Three-index conditions on a few orbitals: triplet H₂AlP, (8e, 8o)

The model geometry, chosen for the triplet, is planar C2v, with these bond lengths in Å: Al–P 2.34; each Al–H 1.59. Angle: H1–Al–H2 120°. H is the Coulomb Hamiltonian of 8 electrons in the 8 natural orbitals of a ³A₂ CASSCF/def2-SVP solution, with 11 inner orbitals (7 a₁, 2 b₁, 2 b₂) kept full. This finite model is defined by its integrals in double precision, and its lower bounds say nothing about the continuum.

Orbitals (C2v labels; main atomic weights; outer means beyond the valence shells):
1 (a₁): on P; P 3s 50%, P 3p 37%
2 (a₁): σ(Al–H); H 1s 52%, Al 3s 23%
3 (b₂): σ(Al–H); H 1s 61%, Al 3p 38%
4 (b₁): P 3pπ
5 (b₂): P 3p
6 (a₁): σ*(Al–H); Al 3s 44%, H 1s 42%
7 (b₂): σ*(Al–H); Al 3p 54%, H 1s 36%
8 (b₁): outer P d

The determinant Φ with occupations |22211000⟩ and unpaired spins up lies at −583.5982 hartree. E is H's lowest triplet eigenvalue, in millihartree (mEh) from there, and −E will be called the correlation energy. On which orbitals must T1 and T2′ be imposed to mend the DQG lower bound?

Energy bounds are rounded outwards (lower ones down, upper ones up). The gaps and percentages that follow come from the printed numbers.

⟨H⟩ is linear in the one- and two-electron density matrices (the moments), so its minimum under conditions that every state obeys is a lower bound, here certified in interval arithmetic. The minimizing moments are called the optimum. With annihilators a, occupations n = a†a and their total N, ⟨B†B⟩ ≥ 0 for any linear combination B of monomials aa (D), a†a† (Q) or a†a (G). For aaa (T1) or a†aa (T2), the three-electron terms cancel in ⟨B†B + BB†⟩ ≥ 0. T2′ is ⟨B†B + CC†⟩ ≥ 0, where C is of type a†aa and B adds single annihilators to it. With S_z = S = 1, the sum rules are ⟨X(N↑ − 5)⟩ = ⟨X(N↓ − 3)⟩ = ⟨XS₊⟩ = 0 for X = 1 or a†a.

Full CI (588 ³A₂ functions) gives a state Ψ with the leading weights |22211000⟩ 0.972, |21111110⟩ 0.0087, |22011200⟩ 0.0054, |20211200⟩ 0.0030, |02221001⟩ 0.0028, |02211002⟩ 0.0022 and occupations 1.988, 1.981, 1.975, 1.003, 1.000, 0.028, 0.016, 0.009. Ψ proves E ≤ −35.0582 and is numerically exact, so a lower bound's gap to that is its own slack. DQG gives E ≥ −36.276 in 1.2 s, a gap of 1.2178 mEh, or 3.5% of the correlation energy.

Restricted to k orbitals, T1 and T2′ are matrices with one row for each operator, or C(2k,3) + 2k C(2k,2) + 2k rows. The DQG optimum, with (uncertified) occupations 1.987, 1.980, 1.974, 1.003, 1.002, 0.029, 0.016, 0.010, violates them by over 10⁻⁵ on 6 of the 28 pairs, 33 of the 56 triples and 64 of the 70 quadruples of orbitals. An eigenvalue is the least value of a condition's mean square over B with coefficients of norm 1. Each line below adds the conditions on one of the most violated sets to DQG, or on all sets of a size at once, as separate matrices.
orbitals | rows | lowest eigenvalue | E ≥ | DQG gap closed
{1,2} | 32 | −0.00059 | −36.273 | 0.2%
{6,7} | 32 | −0.00057 | −36.260 | 1.3%
{1,2,3} | 116 | −0.0014 | −36.253 | 1.9%
{1,2,7} | 116 | −0.0011 | −36.261 | 1.2%
{1,2,6} | 116 | −0.00080 | −36.254 | 1.8%
{1,2,3,7} | 288 | −0.0016 | −36.224 | 4.3%
{1,2,3,6} | 288 | −0.0015 | −36.206 | 5.7%
{1,2,3,5} | 288 | −0.0015 | −36.245 | 2.5%
{1,2,3,4} | 288 | −0.0014 | −36.246 | 2.5%
all pairs | 896 | – | −36.237 | 3.2%
all triples | 6496 | – | −36.164 | 9.2%

Now grow the best of those quadruples, 1 [on P], 2, 3 [σ(Al–H)] and 6 [σ*(Al–H)], by adding each time the orbital that exposes the lowest eigenvalue. The DQG optimum violates T1 on the set. For B = a₆↓a₃↓a₂↓ (braces are anticommutators), {B†, B} = n₂↓n₃↓n₆↓ + (1−n₂↓)(1−n₃↓)(1−n₆↓) = 1 − n₂↓ − n₃↓ − n₆↓ + n₂↓n₃↓ + n₂↓n₆↓ + n₃↓n₆↓ has the mean 0.0004 in Ψ, but −0.0006 in that optimum. With 288 rows on {1,2,3,6} (1.4 s), E ≥ −36.206: 5.7% of the DQG gap is closed.

Adding orbital 4, 5, 7 or 8 would expose an eigenvalue of −0.00049, −0.00075, −0.0013 or −0.00046, so 7 [σ*(Al–H)] is next. The previous optimum violates T1 on the enlarged set. Take B₁ = a₇↑a₃↓a₁↓ and B₂ = a₇↑a₃↓a₂↓.
rounded mean of | Ψ | optimum
{B₁†, B₁} = n₁↓n₃↓n₇↑ + (1−n₁↓)(1−n₃↓)(1−n₇↑) = 1 − n₁↓ − n₃↓ − n₇↑ + n₁↓n₃↓ + n₁↓n₇↑ + n₃↓n₇↑ | 0.00342 | 0.00323
{B₂†, B₂} = n₂↓n₃↓n₇↑ + (1−n₂↓)(1−n₃↓)(1−n₇↑) | 0.00041 | 0.00017
{B₁†, B₂} = [n₃↓n₇↑ − (1−n₃↓)(1−n₇↑)]a†₁↓a₂↓ = −(1 − n₃↓ − n₇↑)a†₁↓a₂↓ | 0.00072 | 0.00136
In the last column the cross term's size exceeds the Cauchy–Schwarz limit √(0.00323×0.00017) = 0.00074. For B = B₁ − 2B₂, ⟨B†B + BB†⟩ = 0.00323 + 4×0.00017 − 4×0.00136 = −0.00153, against 0.00218 in Ψ.
The previous optimum violates T2′ on the enlarged set. For B = a†₇↑a₇↓a₆↓, {B†, B} = n₆↓(1−n₇↑)n₇↓ + (1−n₆↓)n₇↑(1−n₇↓) = n₇↑ − n₆↓n₇↑ + n₆↓n₇↓ − n₇↑n₇↓ has the mean 0.0005 in Ψ, but −0.0005 in that optimum. With 580 rows on {1,2,3,6,7} (2.5 s), E ≥ −35.983: 24% of the DQG gap is closed.

Adding orbital 4, 5 or 8 would expose an eigenvalue of −0.00059, −0.0011 or −0.00062, so 5 [P 3p] is next. The previous optimum violates T1 on the enlarged set. Take B₁ = a₆↓a₅↓a₃↑ and B₂ = a₇↓a₆↓a₃↑.
rounded mean of | Ψ | optimum
{B₁†, B₁} = n₃↑n₅↓n₆↓ + (1−n₃↑)(1−n₅↓)(1−n₆↓) = 1 − n₃↑ − n₅↓ − n₆↓ + n₃↑n₅↓ + n₃↑n₆↓ + n₅↓n₆↓ | 0.00428 | 0.00428
{B₂†, B₂} = n₃↑n₆↓n₇↓ + (1−n₃↑)(1−n₆↓)(1−n₇↓) | 0.00044 | 0.00039
{B₁†, B₂} = −[n₃↑n₆↓ − (1−n₃↑)(1−n₆↓)]a†₅↓a₇↓ = (1 − n₃↑ − n₆↓)a†₅↓a₇↓ | 0.00132 | 0.00174
In the last column the cross term's size exceeds the Cauchy–Schwarz limit √(0.00428×0.00039) = 0.00129. For B = B₁ − 2B₂, ⟨B†B + BB†⟩ = 0.00428 + 4×0.00039 − 4×0.00174 = −0.00112, against 0.00076 in Ψ.
The previous optimum violates T2′ on the enlarged set. For B = a†₅↓a₇↑a₆↑, {B†, B} = (1−n₅↓)n₆↑n₇↑ + n₅↓(1−n₆↑)(1−n₇↑) = n₅↓ − n₅↓n₆↑ − n₅↓n₇↑ + n₆↑n₇↑ has the mean 0.00014 in Ψ, but −0.00008 in that optimum. With 1,024 rows on {1,2,3,5,6,7} (5.5 s), E ≥ −35.518: 62% of the DQG gap is closed.

Adding orbital 4 or 8 would expose an eigenvalue of −0.00057 or −0.00052, so 4 [P 3pπ] is next. With 1,652 rows on {1,2,3,4,5,6,7} (6.9 s), E ≥ −35.351: 76% of the DQG gap is closed.

Orbital 8 [outer P d] comes last. With 2,496 rows on {1,2,3,4,5,6,7,8} (16 s), E ≥ −35.0670: 99.3% of the DQG gap is closed, and 0.0088 mEh (0.025% of the correlation energy) is left.

So 6 of the 8 orbitals, with 41% of the rows, bring 63% of what all 8 gain.